Bound states of a network with five attractive vertices and three leads

The wires are AB, AC, AD, CD, EF, EG, HJ of length 1; BE, EH, GI, GJ of length 2. Half-infinite leads start at G (two of them) and I. A continuous ψ has the energy ∫ψ′² + Σαψ(vertex)², with α = −1 at I and J; α = −1/2 at D, E and H; α = 0 at F; α = 1 at B, C and G; α = 2 at A. Count the levels λ = −κ² below the continuum, and bound them.

Bounds on λ and κ are rounded outwards (lower ones down, upper ones up), and for the supersolution κ coth κℓ is rounded down and κ/sinh κℓ up. Percentages and factors come from the printed bounds, and are rounded up.

For given vertex values, named after the vertices, the least energy is approached with ψ linear on the wires and nearly constant on the leads:

5A² + 5B²/2 + 3C² + 3D²/2 + 5E²/2 + F² + 3G² + H² − I²/2 + J²/2 − 2AB − 2AC − 2AD − BE − 2CD − 2EF − 2EG − EH − GI − GJ − 2HJ
= (F − E)² − (1/2)(I + G)² + (5/2)(B − 2A/5 − E/5)² + 3(C − A/3 − D/3)² + (7/6)(D − 8A/7)² + (96/35)(A − 7E/96)² + (133/96)(E − 96G/133 − 48H/133)² + (739/266)(G − 96H/739 − 133J/739)² + (571/739)(H − 787J/571)² − (604/571)J².

With two negative squares, there are exactly two negative levels.

Cutting every wire at its midpoint lowers all levels, and forcing ψ = 0 at a vertex's neighbours raises the lowest. Either way, each attractive vertex is left at the centre of a star, whose κ solves one equation.

vertex | cut star | pinned star
D | κ[2 tanh(κ/2)] = 1/2, κ ≤ 0.723 | unbound: Σ1/ℓ = 2 ≥ 1/2
E | κ[2 tanh(κ/2) + 2 tanh(κ)] = 1/2, κ ≤ 0.417 | unbound: Σ1/ℓ = 3 ≥ 1/2
H | κ[tanh(κ/2) + tanh(κ)] = 1/2, κ ≤ 0.602 | unbound: Σ1/ℓ = 3/2 ≥ 1/2
I | κ[1 + tanh(κ)] = 1, κ ≤ 0.64 | κ[1 + coth(2κ)] = 1, κ ≥ 0.398
J | κ[tanh(κ/2) + tanh(κ)] = 1, κ ≤ 0.888 | unbound: Σ1/ℓ = 3/2 ≥ 1

So −0.789 ≤ λ₁ ≤ −0.158.

For given vertex values, the least energy plus κ²∫ψ² is a quadratic form. Its matrix Q has the diagonal α + κ×(leads) + Σκ coth κℓ and the off-diagonals −κ/sinh κℓ. At κ = 0.58, (κ coth κℓ, κ/sinh κℓ) is (1.109, 0.947) for ℓ = 1; (0.706, 0.404) for ℓ = 2. Rounded down and applied to (1, 2, 1, 2, 11, 10, 8, 41, 12, 52), Q gives

A: 5.327×1 − 0.947×(2 + 1 + 2) = 0.592
B: 2.815×2 − 0.947×1 − 0.404×11 = 0.239
C: 3.218×1 − 0.947×(1 + 2) = 0.377
D: 1.718×2 − 0.947×(1 + 1) = 1.542
E: 3.130×11 − 0.404×(2 + 41) − 0.947×(10 + 8) = 0.012
F: 1.109×10 − 0.947×11 = 0.673
G: 4.681×8 − 0.947×11 − 0.404×(12 + 52) = 1.175
H: 1.315×41 − 0.404×11 − 0.947×52 = 0.227
I: 0.286×12 − 0.404×8 = 0.2
J: 0.815×52 − 0.404×8 − 0.947×41 = 0.321

Such a positive vector with no negative row (a supersolution) makes Q positive semidefinite, so λ₁ ≥ −0.3364. In general Q has one negative pivot for each level below −κ². Take the pivots from A to J.

At κ = 0.572 they are 5.32, 2.64, 3.03, 1.12, 3.05, 0.813, 4.25, 1.23, 0.234, 0.0012, and at 0.571 the negative one is J's −0.0012, so −0.3272 ≤ λ₁ ≤ −0.3260.
At κ = 0.422 they are 5.18, 2.49, 2.92, 0.956, 2.76, 0.717, 3.63, 1.05, −0.020, 0.00099, and at 0.421 the negative ones are I's −0.022 and J's −0.025, so −0.17809 ≤ λ₂ ≤ −0.17724.

Against those upper bounds, κ² of the deepest cut stars overstates the binding energies by at most a factor of 2.5 and a factor of 3.0, and the supersolution, with κ set just above the numerical ground state's, overstates the first by at most 3.2%.